Band bottom of a rectangular array of quantum dots with plane group p2mg

A particle in the infinite continuum has H = −∇²/(4π²) + V. The cell is spanned by perpendicular vectors of lengths 1 and 0.8. With centres in fractional coordinates, V = −1 in discs of radius 0.15 centred at (1/4, 0.15) and (3/4, 0.85); and V = 0 elsewhere. Bound its least energy E₀.

Bounds are rounded outwards (lower ones down, upper ones up), and each term in a sum's upper bound is rounded up. Percentage widths come from the printed numbers.

The discs fill f = 2×π×0.15²/0.8 ≈ 0.17671459 of the cell. So ⟨V⟩ ≈ −0.176715, its variance is σ² ≈ 0.1454865, and −1 ≤ E₀ ≤ −0.1767. Wave vectors are listed in the reciprocal basis, so exp(2πi G·r) is periodic for integers G = (h, j), and |G|² = h² + 1.5625j². The ground state is periodic, and every wave but the constant has kinetic energy t = |G|² ≥ 1. Temple's bound is ⟨V⟩ − σ²/(1 − 1 − ⟨V⟩) ≥ −1.000, no better than min V. Capping all those t at 1 lowers H to 1 + V minus the projector on the constant. So E is a lower bound if 1 + V − E is positive, with harmonic mean at least 1. At E = −0.4204 that mean is 1/(0.17671459/0.4204 + 0.82328541/1.4204) ≈ 1.00004.

The Fourier coefficients are V(G) = V f F S, where F = 2J₁(x)/x at x = 2π|G| × radius, and S is the mean of exp(−2πi G·r) over the centres. Let w sum |V(G)|² over a set of equivalent G, so that by Parseval the w total σ². Among the first shells, it vanishes for (1, 0) and (3, 0). Off the constant, H ≥ t − 1, so by the Schur complement any E below 0 with Σ w/(t − 1 − E) ≤ ⟨V⟩ − E is a lower bound. Try E = −0.2365, with F and w calculated from unrounded values:

G | count | t | x | F | S | w | w/(t − 0.7635) ≤
(0, 1) | 2 | 1.5625 | 1.18 | 0.836 | 0.588 | 0.01509 | 0.01889
(1, 1) | 4 | 2.5625 | 1.51 | 0.741 | −0.809 | 0.04492 | 0.02497
(2, 0) | 2 | 4 | 1.88 | 0.617 | −1 | 0.02377 | 0.00735
(2, 1) | 4 | 5.5625 | 2.22 | 0.497 | −0.588 | 0.01067 | 0.00223
(0, 2) | 2 | 6.25 | 2.36 | 0.449 | −0.309 | 0.00120 | 0.00022
(1, 2) | 4 | 7.25 | 2.54 | 0.384 | −0.951 | 0.01668 | 0.00258

The remaining 0.0332, or 23% of σ², has t ≥ 10.25 and adds at most 0.00350. The total, 0.05974, is under ⟨V⟩ − E ≥ 0.05978, so E₀ ≥ −0.2365, which beats −0.4204.

In real space, cut out a disc of radius 0.277 around each dot, with a free (Neumann) wall, which can only lower the energy. These don't overlap, and H ≥ 0 between them. At E = −0.3296 the radial solution J₀(qr) has q ≈ 5.145, no node, and u′/u ≈ −2.149 at r = 0.15. The outer solution, with decay rate 3.6072 and no slope at the wall, has the lower value −2.150 there. Joined, they make a positive u with Hu ≥ Eu, so E₀ ≥ −0.3296, which is no better than −0.2365.

Now keep all waves below t = Λ, and write [g] for a function's matrix in them. Schur's bound subtracts ([V²] − [V]²)/(Λ − 1 − E) from [V]. Capping the kinetic energy at Λ replaces [V] by [1/(Λ + V − E)]⁻¹ − Λ + E, since a positive g is at least [1/g]⁻¹. Either way, E is a lower bound if t plus that matrix has no eigenvalue below E.

waves | Λ | Ritz (upper) | Schur | capped | width/(⟨V⟩ − E₀) | time
1 | 1 | −0.17 | −0.48 | −0.43 | 578% | 4 ms
9 | 4 | −0.205 | −0.242 | −0.237 | 71% | 5 ms
23 | 10.25 | −0.2203 | −0.2251 | −0.2248 | 10% | 6 ms
71 | 29 | −0.2212 | −0.2224 | −0.2224 | 2.7% | 13 ms
199 | 80.6 | −0.22161 | −0.22185 | −0.22184 | 0.51% | 67 ms
603 | 239 | −0.221683 | −0.221726 | −0.221726 | 0.096% | 0.7 s

So −0.221726 ≤ E₀ ≤ −0.221683. From 71 waves on, the width falls about as Λ^−1.6. The Ritz state has kinetic energy 0.052, and 27% of its weight in the discs, which fill 18%.

Second-order perturbation theory has Σw/t ≈ 0.00966 + 0.01753 + 0.00594 + 0.00192 + 0.00019 + 0.00230, plus at most 0.00324. Its energy, in [−0.2175, −0.2142], is provably too high.

At other strengths:

V scaled by | ⟨V⟩ | capped, one wave | E₀ from 199 waves
−1 | 0.1767 | 0.0926 | [0.14383, 0.14397]
0.25 | −0.0442 | −0.0549 | [−0.04669, −0.04667]
1 | −0.1767 | −0.4204 | [−0.22184, −0.22161]
4 | −0.7069 | −3.2196 | [−1.6386, −1.6333]